A separable force with a repulsive part

(a) An s wave u(r), with u(0) = 0, has the energy ∫u′² − g(∫Au)² + h(∫Bu)², where A = e^(−r), B = e^(−2r), g = 8 and h = 6. Enclose its lowest energy E₀.
(b) As in (a), with h = 12.
(c) As in (a), with h = 24.

Bounds are rounded outwards (lower ones down, upper ones up), and the test's values are rounded towards 1. Gaps and percentages come from the rounded numbers as printed.

(a) Dropping both positive terms, E₀ ≥ −g∫A² = −8(1/2) = −4. To keep the kinetic energy, let [·, ·] be the form of the inverse of κ² − d²/dr², so that [e^(−ar), e^(−br)] = 1/((a + b)(a + κ)(b + κ)). By Cauchy–Schwarz, E₀ ≥ −κ² exactly when g([A, A] − [A, B]²/(1/h + [B, B])) ≤ 1.

Without the repulsion, κ = 9/8 passes, as g[A, A] = 8(32/289) = 256/289 ≤ 1. So E₀ ≥ −81/64.

At κ = 7/8, [A, A] = 32/225, [A, B] = 64/1035 and [B, B] = 16/529. The test gives 8(32/225 − (64/1035)²/(625/3174)) ≤ 0.983, so E₀ ≥ −49/64.

At κ = 4/5, [A, A] = 25/162, [A, B] = 25/378 and [B, B] = 25/784. The test gives 8(25/162 − (25/378)²/(467/2352)) ≥ 1.058, so E₀ < −16/25.

So −0.766 ≤ E₀ ≤ −0.640, a gap of 17% of the binding energy. Numerically (uncertified) E₀ ≈ −0.7342. On the same scale the lower bounds −4.000, −1.266 and −0.766 miss it by 445%, 72% and 4.3%, and the upper by 13%.

(b) Dropping both positive terms, E₀ ≥ −g∫A² = −8(1/2) = −4.

Without the repulsion, κ = 9/8 passes, as g[A, A] = 8(32/289) = 256/289 ≤ 1. So E₀ ≥ −81/64.

At κ = 3/4, [A, A] = 8/49, [A, B] = 16/231 and [B, B] = 4/121. The test gives 8(8/49 − (16/231)²/(169/1452)) ≤ 0.977, so E₀ ≥ −9/16.

At κ = 7/10, [A, A] = 50/289, [A, B] = 100/1377 and [B, B] = 25/729. The test gives 8(50/289 − (100/1377)²/(343/2916)) ≥ 1.025, so E₀ < −49/100.

So −0.563 ≤ E₀ ≤ −0.490, a gap of 14% of the binding energy. Numerically (uncertified) E₀ ≈ −0.5262. On the same scale the lower bounds −4.000, −1.266 and −0.563 miss it by 660%, 141% and 7.0%, and the upper by 6.9%.

(c) Dropping both positive terms, E₀ ≥ −g∫A² = −8(1/2) = −4.

Without the repulsion, κ = 9/8 passes, as g[A, A] = 8(32/289) = 256/289 ≤ 1. So E₀ ≥ −81/64.

At κ = 13/25, [A, A] = 625/2888, [A, B] = 625/7182 and [B, B] = 625/15876. The test gives 8(625/2888 − (625/7182)²/(2573/31752)) ≤ 0.984, so E₀ ≥ −169/625.

At κ = 1/2, [A, A] = 2/9, [A, B] = 4/45 and [B, B] = 1/25. The test gives 8(2/9 − (4/45)²/(49/600)) ≥ 1.0037, so E₀ < −1/4.

So −0.2704 ≤ E₀ ≤ −0.2500, a gap of 8.0% of the binding energy. Numerically (uncertified) E₀ ≈ −0.25372. On the same scale the lower bounds −4.0000, −1.2657 and −0.2704 miss it by 1477%, 399% and 6.6%, and the upper by 1.5%.